Lower bounds from smaller clusters, for a biexciton on an ionized donor with hole mass 1.25 and electron mass 1 in a plane

Five point charges move in a continuous plane, with H = Σ pᵢ²/2mᵢ + Σᵢ<ⱼ qᵢqⱼ/rᵢⱼ and ħ = 1. Particles 1 to 5 have charges +1, +1, +1, −1, −1 and masses ∞, 1.25, 1.25, 1, 1. E is the bottom of the spectrum, with identical particles symmetric in space. Labels such as 14 name groups of particles. Bound E by splitting H.

Bounds are rounded outwards (lower ones down, upper ones up). Gaps, and percentages of them, come from the printed numbers.

If H is split into pieces, E is at least the sum of their ground energies. An attraction −g/r with kinetic energy νk²/2, where the momentum k is conjugate to the separation, has the ground energy −2g²/ν. An isolated pair has ν = 1/mᵢ + 1/mⱼ:
attracting pairs | g | ν | energy alone
14, 15 | 1 | 1 | −2
24, 25, 34, 35 | 1 | 1.8 | −10/9

Drop the repulsions (12, 13, 23, 45) and divide each particle's kinetic energy equally among its attractions. Rounded down, the pairs get ν₁₄ = ν₁₅ = 1/3; ν₂₄ = ν₂₅ = ν₃₄ = ν₃₅ = 11/15, so E ≥ −2[2 × 1/(1/3) + 4 × 1/(11/15)] ≥ −22.910. Better, particle 2 gives 0.5 to 24 and 0.5 to 25; 3 gives 0.5 to 34 and 0.5 to 35; 4 gives 0.6 to 14, 0.2 to 24 and 0.2 to 34; 5 gives 0.6 to 15, 0.2 to 25 and 0.2 to 35. Then ν₁₄ = ν₁₅ = ν₂₄ = ν₂₅ = ν₃₄ = ν₃₅ = 0.6, and E ≥ −2[6 × 1/0.6] = −20.000.

Any combination Σcₙpₙ with cⱼ − cᵢ = 1 (and c₁ = 0) is conjugate to the separation of i and j. A semidefinite program picks
k₁₄ = 0.234p₂ + 0.234p₃ + p₄ + 0.084p₅, ν₁₄ = 0.689
k₁₅ = 0.234p₂ + 0.234p₃ + 0.084p₄ + p₅, ν₁₅ = 0.689
k₂₄ = −0.611p₂ + 0.032p₃ + 0.389p₄ − 0.077p₅, ν₂₄ = 0.967
k₂₅ = −0.611p₂ + 0.032p₃ − 0.077p₄ + 0.389p₅, ν₂₅ = 0.967
k₃₄ = 0.032p₂ − 0.611p₃ + 0.389p₄ − 0.077p₅, ν₃₄ = 0.967
k₃₅ = 0.032p₂ − 0.611p₃ − 0.077p₄ + 0.389p₅, ν₃₅ = 0.967
To three decimals, Σνk² is 0.799p₂² + 0.799p₃² + 0.998p₄² + 0.998p₅², and twice the kinetic energy is 0.8p₂² + 0.8p₃² + p₄² + p₅². Unrounded, the latter minus the former is positive semidefinite. So E ≥ −2[2 × 1/0.689 + 4 × 1/0.967] ≥ −14.079.

A triple can also keep part of a repulsion. Each takes a positive part of the kinetic form, which fixes its three ν (rounded here, with their shares of the isolated values; the rest of each is spent in triples that lack that pair). Its energy is at least inf (hφ)/φ for its Hamiltonian h and any φ > 0 (Barta). Here log φ is a polynomial of 255 terms in compactified distances, and Bernstein expansions verify the infimum. With optimized shares:
145: potential −0.41/r₁₄ − 0.41/r₁₅ + 0.51/r₄₅, with ν₁₄ = 0.3027 (30%), ν₁₅ = 0.3027 (30%), ν₄₅ = 0.2672 (13%). Its pair 14 alone would have −1.111, and the triple is above −1.1278.
245 (and likewise 345): potential −0.17/r₂₄ − 0.17/r₂₅ + 0.245/r₄₅, with ν₂₄ = 0.2575 (14%), ν₂₅ = 0.2575 (14%), ν₄₅ = 0.0061 (0.31%). Its pair 24 alone would have −0.2245, and the triple is above −0.2298.
124 (and likewise 125, 134, 135): potential −0.295/r₁₄ − 0.46/r₂₄ + 0.5/r₁₂, with ν₁₄ = 0.2803 (28%), ν₂₄ = 0.6259 (35%), ν₁₂ = 0.0988 (12%). Its pair 24 alone would have −0.6761, and the triple is above −0.6841.
234 (and likewise 235): potential −0.37/r₂₄ − 0.37/r₃₄ + 0.5/r₂₃, with ν₂₄ = 0.4690 (26%), ν₃₄ = 0.4690 (26%), ν₂₃ = 0.0996 (6.2%). Its pair 24 alone would have −0.5838, and the triple is above −0.5907.
So E ≥ −1.1278 − 2 × 0.2298 − 4 × 0.6841 − 2 × 0.5907 ≥ −5.506.

From above, 300 correlated Gaussians give E ≤ −3.713, in ball arithmetic. Relative to that energy:
pieces | E ≥ | gap | seconds
pairs, equal shares | −22.910 | 517% | –
pairs, tuned shares | −20.000 | 439% | –
pairs, mixed momenta | −14.079 | 279% | 0.02
triples | −5.506 | 48% | 87
Thus −5.506 ≤ E ≤ −3.713, from the row for triples. Triples close 83% of the gap that pairs leave.

The rest is uncertified. The triples' own trial energies add up to −5.440, so up to about 3.7% of their gap comes from bounding them, and the rest from the splitting. With the repulsions dropped, the best triples would give about −13.3. In the Gaussian state the repulsion is 2.28 (12, 13), 0.752 (23) and 1.46 (45), or 43% of the pairs' gap of 10.366. Each triple's mean in that state exceeds its bound. The last column is the loss, relative to |E|, of the best splitting without that triple and its copies.
triple | mean | excess, over all copies | loss without it
145 | −0.9167 | 0.2111 | 13%
245 (×2) | −0.0142 | 0.4312 | 11%
124 (×4) | −0.5137 | 0.6816 | 85%
234 (×2) | −0.3566 | 0.4682 | 19%

The relaxations' optimal ⟨1/r⟩, beside the Gaussian state's:
pairs | coupling | pairs' optimum | triples' optimum | Gaussians
12, 13 | +1 | dropped | 0.83 | 1.14
14, 15 | −1 | 5.81 | 3.1 | 2.99
23 | +1 | dropped | 0.39 | 0.752
24, 25, 34, 35 | −1 | 4.14 | 1.9 | 1.48
45 | +1 | dropped | 0.70 | 1.46